Ground-state bootstrap of coupled anharmonic modes

On the whole of ℝ², with ħ = 1, H = ½(p_x² + p_y²) + V and
  V = 0.25x⁴ + 2y² + y⁴ + 0.5x³y + xy.
Bound the ground energy E₀ on both sides.

Bounds, including derived ones, are rounded outwards (lower ones down, upper ones up). Widths, growth factors and percentages come from the printed numbers, and keep two significant digits.

The ground state is invariant under (x, y) → (−x, −y). The partial derivatives of V are
  V_x = x³ + 1.5x²y + y
  V_y = 0.5x³ + 4y³ + x + 4y
Stationarity, ⟨[H, O]⟩ = 0, gives
  O = xp_x: ⟨p_x²⟩ = ⟨x⁴⟩ + 1.5⟨x³y⟩ + ⟨xy⟩
  O = yp_y: ⟨p_y²⟩ = 0.5⟨x³y⟩ + 4⟨y⁴⟩ + ⟨xy⟩ + 4⟨y²⟩
  O = xp_y − yp_x: 0.5⟨x⁴⟩ − ⟨x³y⟩ − 1.5⟨x²y²⟩ + 4⟨xy³⟩ + ⟨x²⟩ + 4⟨xy⟩ − ⟨y²⟩ = 0
So E₀ = ⟨ε⟩, with ε = 0.75x⁴ + 1.5x³y + 3y⁴ + 2xy + 4y².

Every state has ⟨O†O⟩ ≥ 0, and the ground state also has ⟨O†[H, O]⟩ ≥ 0, as O cannot lower its energy. For O = ∂_x + W, with a polynomial W, these are ⟨P⟩ ≥ 0 and ⟨N⟩ ≥ 0, where
  P = xV_x + W² − W_x, N = ½V_xx − 2WV_x + 0.5|∇W|², and likewise in the other variables.

From below:
  O = ∂_x + 0.6x + 0.5y: P₁ = x⁴ + 1.5x³y + 0.36x² + 1.6xy + 0.25y² − 0.6
  O = ∂_y + 0.5x + 2.1y: P₂ = 0.5x³y + 4y⁴ + 0.25x² + 3.1xy + 8.41y² − 2.1
  ε − 0.5P₁ − 0.5P₂ = 0.25x⁴ + 0.5x³y + y⁴ − 0.305x² − 0.35xy − 0.33y² + 1.35
This equals 1.16 + vᵀGv, where the positive pivots of G's Gaussian elimination show that it is a sum of squares:
  v = (y², xy, x², 1), G = [1, 0, −0.15, −0.165; 0, 0.3, 0.25, −0.175; −0.15, 0.25, 0.25, −0.1525; −0.165, −0.175, −0.1525, 0.19], pivots ≈ 1.0, 0.30, 0.019, 0.0092
Hence E₀ ≥ 1.16.

From above:
  O = ∂_x + 1.97x + 0.047y: N₃ = −3.94x⁴ − 6.004x³y − 0.141x²y² + 1.5x² − 2.44xy − 0.094y² + 1.9415545
  O = ∂_y + 0.047x + 3.26y: N₄ = −0.047x⁴ − 3.26x³y − 0.376xy³ − 26.08y⁴ − 0.094x² − 6.896xy − 20.08y² + 7.3149045
  −ε − 0.25N₃ − 0.17N₄ = 0.24299x⁴ + 0.5552x³y + 0.03525x²y² + 0.06392xy³ + 1.4336y⁴ − 0.35902x² − 0.21768xy − 0.5629y² − 1.72892239
This equals −2.44 + vᵀGv:
  v = (y², xy, x², 1), G = [1.4336, 0.03196, −0.24, −0.28145; 0.03196, 0.51525, 0.2776, −0.10884; −0.24, 0.2776, 0.24299, −0.17951; −0.28145, −0.10884, −0.17951, 0.71107761], pivots ≈ 1.4, 0.51, 0.047, 0.022
Hence E₀ ≤ 2.44.

Give weight 1 to x and y and weight 2 to each momentum. Both conditions, for all O up to a total weight, and stationarity, for products of two such O, form a semidefinite program in the moments. Its least and greatest ⟨H⟩ bound E₀, and its duals are checked exactly. The width between the bounds is relative to the zero-point energy, E₀ − min V ≈ 1.51.

constraints | free moments | lower | upper | width | seconds
⟨V⟩ with position moments only | 8 | −0.0334 | none | — | 0.02
weight 2, without ⟨O†[H, O]⟩ ≥ 0 | 7 | 1.18 | none | — | 0.02
weight 2 (8 operators) | 7 | 1.18 | 1.98 | 0.53 | 0.04
weight 3 (16 operators) | 15 | 1.4745 | 1.508 | 0.022 | 0.07
weight 4 (30 operators) | 24 | 1.477339 | 1.47779 | 3.0×10⁻⁴ | 0.2
weight 5 (50 operators) | 39 | 1.47735916 | 1.4773604 | 8.2×10⁻⁷ | 0.6
weight 6 (80 operators) | 55 | 1.47735922 | 1.47735923 | 6.6×10⁻⁹ | 2

Trial states give E₀ ≤ 1.563 (Hartree product) and E₀ ≤ 1.47735923 (44 oscillator states a variable). The bootstrap's upper bound passes the first at weight 3.

With constraints left out at weight 4, each bound's distance from the opposite end of the best interval, [1.47735922, 1.47735923], grows by the factor in brackets:

restriction | lower | upper
momenta appear in no product | 1.4705 (×340) | 1.83 (×820)
no product of two momenta | 1.47713 (×11) | 1.47808 (×1.7)
⟨O†[H, O]⟩ ≥ 0 only to weight 3, stationarity kept | 1.4745 (×140) | 1.508 (×71)
no O of weight 4 acts on x | 1.4749 (×120) | 1.499 (×50)
no O of weight 4 acts on y | 1.47664 (×36) | 1.489 (×27)

The same constraints bound other means. The further columns are uncertified.

mean of | certified at weight 4 | a loose optimum at weight 2, without ⟨O†[H, O]⟩ ≥ 0 | Hartree product state
x² | [0.5845, 0.5868] | 1.048 | 0.46
y² | [0.22554, 0.22571] | 0.30 | 0.20
xy | [−0.11996, −0.11951] | −0.26 | 0 within 10⁻⁴
x⁴ | [0.9287, 0.9307] | 1.444 | 0.56
p_x² | [0.49486, 0.49536] | 0.30 | 0.56

The loose optimum has ⟨x⁴⟩/⟨x²⟩² = 1.31, while the true ratio is in [2.697, 2.725]. The covariance of x and y is in [−0.11996, −0.11951], so they are anticorrelated. A Gaussian with variances 0.44 and 0.2 gives E₀ ≤ 1.5743, above the best upper bound by 6.4% of the zero-point energy.